Anisotropic chiral Rabi model: which of two sectors lies lower

A doublet (σz = ±1, σ₊ = σ₋† = |↑⟩⟨↓|) couples to untruncated oscillators a and b. In units of a's quantum,
H = a†a + b†b + σz + 0.6(aσ₊ + a†σ₋) + 0.4(b†σ₊ + bσ₋).
E₁ is the lowest energy among the states that H connects to |0,0,↑⟩ (no quanta in a, none in b), and E₂ the same for |0,1,↓⟩. Enclose E₂ − E₁.

Bounds are rounded outwards (lower ones down, upper ones up), and pivots are rounded down. Gaps come from the printed numbers.

First sector. bσ₋ annihilates |0,0,↑⟩, and a†σ₋ and b†σ₊ alternately generate |0,0,↑⟩, |1,0,↓⟩, |1,1,↑⟩, |2,1,↓⟩, |2,2,↑⟩, …. In this chain d(n) = ⟨n|H|n⟩ and β(n) = ⟨n−1|H|n⟩², counting sites from 0.
|j,j,↑⟩: d(2j) = j + j + 1 = 2j + 1, β(2j) = 0.16j.
|j+1,j,↓⟩: d(2j+1) = (j+1) + j − 1 = 2j, β(2j+1) = 0.36(j+1).
Thus d = 1, 0, 3, 2, 5, 4, 7, 6, … and β = 0, 0.36, 0.16, 0.72, 0.32, 1.08, 0.48, 1.44, ….

Second sector. aσ₊ annihilates |0,1,↓⟩, and b†σ₊ and a†σ₋ alternately generate |0,1,↓⟩, |0,2,↑⟩, |1,2,↓⟩, |1,3,↑⟩, |2,3,↓⟩, ….
|j,j+1,↓⟩: d(2j) = j + (j+1) − 1 = 2j, β(2j) = 0.36j.
|j,j+2,↑⟩: d(2j+1) = j + (j+2) + 1 = 2j + 3, β(2j+1) = 0.16(j+2).
Thus d = 0, 3, 2, 5, 4, 7, 6, 9, … and β = 0, 0.32, 0.36, 0.48, 0.72, 0.64, 1.08, 0.8, ….

In the first sector, ψ = (9, −20, 3, −1) has Σψ² = 491 and Σdψ² = 81 + 27 + 2 = 110, and the links subtract 2(180√0.36 + 60√0.16 + 3√0.72) ≥ 269.09, so ⟨H⟩ ≤ (110 − 269.09)/491 ≤ −0.324. For any weight q > 0, a link can lower the energy by at most qψ(n)² + (β/q)ψ(n−1)², by a completed square. So H ≥ diag R, with R(n) = d(n) − q(n) − β(n+1)/q(n+1) and q(0) = 0. In the second sector, q(2j) = 1.6j and q(2j+1) = 1.6(j+2) give
R(2j) = 2j − 1.6j − 0.1 = 0.4j − 0.1,
R(2j+1) = 2j + 3 − 1.6(j+2) − 0.225 = 0.4j − 0.425.
Beyond site 3, R(n) ≥ R(5) = 0.375 ≥ x = −0.111, so there the pivots of H − x, eliminated inwards by p(n) = d(n) − x − β(n+1)/p(n+1), are at least q(n). From q(4) = 3.2, rounding down:
p(3): 5.111 − 0.72/3.2 → 4.886
p(2): 2.111 − 0.48/4.886 → 2.012
p(1): 3.111 − 0.36/2.012 → 2.932
p(0): 0.111 − 0.32/2.932 → 0.001
All are positive, so E₂ ≥ −0.111 > −0.324 ≥ E₁.

Conversely, for E₂, ψ = (20, −4, 1) has Σψ² = 417 and Σdψ² = 48 + 2 = 50, and the links subtract 2(80√0.32 + 4√0.36) ≥ 95.3, so ⟨H⟩ ≤ (50 − 95.3)/417 ≤ −0.108. For E₁, q(2j) = j and q(2j+1) = j+1 give
R(2j) = 2j + 1 − j − 0.36 = j + 0.64,
R(2j+1) = 2j − (j+1) − 0.16 = j − 1.16.
Beyond site 3, R(n) ≥ R(5) = 0.84 ≥ x = −0.326, and from q(4) = 2:
p(3): 2.326 − 0.32/2 → 2.166
p(2): 3.326 − 0.72/2.166 → 2.993
p(1): 0.326 − 0.16/2.993 → 0.272
p(0): 1.326 − 0.36/0.272 → 0.002
Hence 0.213 ≤ E₂ − E₁ ≤ −0.108 + 0.326 = 0.218.

With more digits, and the two gaps' sum relative to the splitting of about 0.216:
last site kept | E₁ | E₂ | both gaps/splitting | decided | time
1 | [−0.42, −0.28] | [−0.1109, −0.1031] | 0.68 | yes | 5 ms
2 | [−0.3256, −0.3207] | [−0.10922, −0.10891] | 0.024 | yes | 6 ms
3 | [−0.32514, −0.32480] | [−0.109209, −0.109194] | 0.0016 | yes | 7 ms
4 | [−0.3249317, −0.3249228] | [−0.10920518, −0.10920490] | 4.3e-5 | yes | 6 ms
So 0.2157176 ≤ E₂ − E₁ ≤ 0.2157268 from the last row, against 0 without the coupling. The last row's upper states have ⟨a†a⟩ ≈ 0.835, ⟨b†b⟩ ≈ 0.0165 and ⟨σz⟩ ≈ −0.636, against ⟨a†a⟩ ≈ 0.00325, ⟨b†b⟩ ≈ 1.04 and ⟨σz⟩ ≈ −0.928 (uncertified).

With the couplings scaled by λ:
λ | E₂ − E₁
0.25 | [0.0185, 0.0186]
0.5 | [0.0686, 0.0687]
0.75 | [0.137, 0.138]
1 | [0.215, 0.216]
1.25 | [0.294, 0.295]
1.5 | [0.368, 0.369]
2 | [0.494, 0.495]